Sturmian bounds for LiH₅⁷⁺ as a piece of the square lattice

Nuclei 1–6, of charges 1, 1, 1, 1, 1, 3, are fixed in the xy plane at (0,0), (0,1), (1,0), (1,1), (2,1) and (3,1), in units of 0.6. An electron in ℝ³, at distances r₁, …, r₆ from them, has H = −½Δ − 1/r₁ − … − 1/r₅ − 3/r₆ in atomic units. We enclose its ground energy E.

Bounds are rounded outwards (lower ones down, upper ones up), and the ratios Mv/v up for E's lower bound and down for its upper one. Gaps and percentages of −E come from the printed bounds.

The point group is Cs, and no two sites are equivalent. The table gives the distances Rᵢⱼ, the potential of the other charges Zⱼ, and ⟨H⟩ (rounded up) in each nucleus's own 1s orbital. Distances, overlaps and matrices are shown rounded, but used unrounded.
site | to 1 | to 2 | to 3 | to 4 | to 5 | to 6 | Σ Zⱼ/Rᵢⱼ | 1s energy
1 | 0 | 0.6 | 0.6 | 0.849 | 1.34 | 1.90 | 6.84 | −5.11
2 | 0.6 | 0 | 0.849 | 0.6 | 1.2 | 1.8 | 7.01 | −5.21
3 | 0.6 | 0.849 | 0 | 0.6 | 0.849 | 1.34 | 7.93 | −5.66
4 | 0.849 | 0.6 | 0.6 | 0 | 0.6 | 1.2 | 8.68 | −5.87
5 | 1.34 | 1.2 | 0.849 | 0.6 | 0 | 0.6 | 9.42 | −6.02
6 | 1.90 | 1.8 | 1.34 | 1.2 | 0.6 | 0 | 4.33 | −8.69
Site 6 gives E ≤ −8.69, and merging all 8 units of charge gives E ≥ −32.

In the inner product of −½Δ + k²/2, k/rᵢ = Σₙ Pᵢₙ/n, where Pᵢₙ projects on the n² Sturmians of shell n about site i (hydrogen orbitals, all with exponent k). So H ≥ −k²/2 exactly when K = Σ ZᵢPᵢₙ/n is at most k (Birman–Schwinger). Past shell N, replacing 1/n by 1/(N+1) raises K and gives a lower bound on E, while replacing it by 0 gives an upper bound. As Σₙ Pᵢₙ = 1, either leaves a finite matrix.

For N = 1, K ≤ 4 + ½Σ ZᵢPᵢ₁, and that sum's nonzero eigenvalues are those of Mᵢⱼ = S(Rᵢⱼ)Zⱼ, with the overlap S(R) = (1+kR)e^(−kR). For a positive v, the top one lies between the least and greatest (Mv)ᵢ/vᵢ (Collatz–Wielandt). At k = 5.6, S(0.6) = 0.151, S(0.849) = 0.050, S(1.2) = 0.0093, S(1.34) = 0.0046 and the rest are under 0.0005. Here are M and a v:
M | 1 | 2 | 3 | 4 | 5 | 6 | v | Mv/v
1 | 1 | 0.151 | 0.151 | 0.050 | 0.005 | 0.001 | 1 | 1.359
2 | 0.151 | 1 | 0.050 | 0.151 | 0.009 | 0.001 | 1 | 1.364
3 | 0.151 | 0.050 | 1 | 0.151 | 0.050 | 0.014 | 1 | 1.417
4 | 0.050 | 0.151 | 0.151 | 1 | 0.151 | 0.028 | 1 | 1.532
5 | 0.005 | 0.009 | 0.050 | 0.151 | 1 | 0.454 | 1 | 1.670
6 | <0.001 | <0.001 | 0.005 | 0.009 | 0.151 | 3 | 1 | 3.167
So K ≤ 4 + 3.167/2 ≤ 5.6, and E ≥ −15.68.
For the upper bound, K ≥ Σ ZᵢPᵢ₁. At k = 3.25, S(0.6) = 0.420, S(0.849) = 0.238, S(1.2) = 0.099, S(1.34) = 0.068, S(1.8) = 0.020 and S(1.90) = 0.015. Here are M and a v:
M | 1 | 2 | 3 | 4 | 5 | 6 | v | Mv/v
1 | 1 | 0.420 | 0.420 | 0.238 | 0.068 | 0.045 | 1 | 3.836
2 | 0.420 | 1 | 0.238 | 0.420 | 0.099 | 0.059 | 1 | 4.342
3 | 0.420 | 0.238 | 1 | 0.420 | 0.238 | 0.205 | 2 | 3.700
4 | 0.238 | 0.420 | 0.420 | 1 | 0.420 | 0.298 | 3 | 3.330
5 | 0.068 | 0.099 | 0.238 | 0.420 | 1 | 1.259 | 6 | 3.415
6 | 0.015 | 0.020 | 0.068 | 0.099 | 0.420 | 3 | 10 | 3.298
So K reaches 3.298 ≥ 3.25, and E ≤ −5.28125.

More shells, with k tuned, give these bounds in interval arithmetic. Only functions invariant under Cs are needed, as the ground state is positive.
N | functions | tail 8/(N+1) | lower | upper | gap/(−E) | time
1 | 6 | 4 | −15.3 | −5.4 | 108% | 50 ms
2 | 24 | 8/3 | −11.4 | −6.8 | 50% | 40 ms
3 | 60 | 2 | −10.1 | −8.0 | 23% | 50 ms
4 | 120 | 8/5 | −9.59 | −8.58 | 11% | 70 ms
6 | 336 | 8/7 | −9.32 | −8.97 | 3.8% | 0.2 s
8 | 720 | 8/9 | −9.25 | −9.08 | 1.9% | 0.7 s
11 | 1716 | 2/3 | −9.210 | −9.141 | 0.75% | 4.6 s
From N = 6 to 11 the gap falls like N^−2.7. The upper bound passes site 6's −8.69 by N = 6. An uncertified Ritz calculation in 303 Gaussians gives −9.183.

A cut only misprices the weight beyond it. Here, uncertified, are the N = 11 trial state's weights ⟨Pᵢₙ⟩ in percent, the Gaussians' ⟨1/rᵢ⟩ = −∂E/∂Zᵢ, and the same derivative of the N = 2 lower bound.
site | n=1 | 2 | 3 | 4 | 5 | 6 | 7 | n>7 | ⟨1/rᵢ⟩ | at N=2
1 | 1.2 | 5.4 | 12.6 | 19.5 | 21.2 | 13.9 | 7.0 | 19.2 | 0.674 | 1.48
2 | 1.8 | 7.0 | 15.0 | 21.3 | 20.3 | 11.6 | 6.1 | 16.9 | 0.723 | 1.48
3 | 6.2 | 16.7 | 25.9 | 23.1 | 10.9 | 5.2 | 3.2 | 8.8 | 1.00 | 1.50
4 | 11.3 | 21.9 | 27.2 | 18.8 | 7.3 | 4.2 | 2.2 | 7.1 | 1.18 | 1.52
5 | 39.2 | 37.5 | 15.3 | 2.5 | 1.9 | 1.0 | 0.5 | 2.1 | 1.97 | 2.06
6 | 68.8 | 19.2 | 7.6 | 2.8 | 0.9 | 0.3 | 0.2 | 0.2 | 2.58 | 4.36
So ⟨−½Δ⟩ ≈ −9.183 + 0.674 + 0.723 + 1.00 + 1.18 + 1.97 + 3×2.58 ≈ 4.1. Cutting only some sites from 8 shells to 2 drops the lower bound from −9.243 to −9.710 for {1} (5.1% of −E), −9.679 for {2} (4.8%), −9.524 for {3} (3.1%), −9.466 for {4} (2.4%), −9.304 for {6} (0.67%) and −9.302 for {5} (0.65%).

Changing the charge of {3}, at N = 8:
charge | E
0.25 | [−8.55, −8.37]
0.5 | [−8.77, −8.60]
0.75 | [−9.01, −8.83]
1 | [−9.25, −9.08]
1.25 | [−9.50, −9.35]
1.5 | [−9.78, −9.64]
E is concave in it, with slope −⟨1/r₃⟩. So the chords from 1 to 0.25 and 1.5 prove 0.70 ≤ ⟨1/r₃⟩ ≤ 1.40.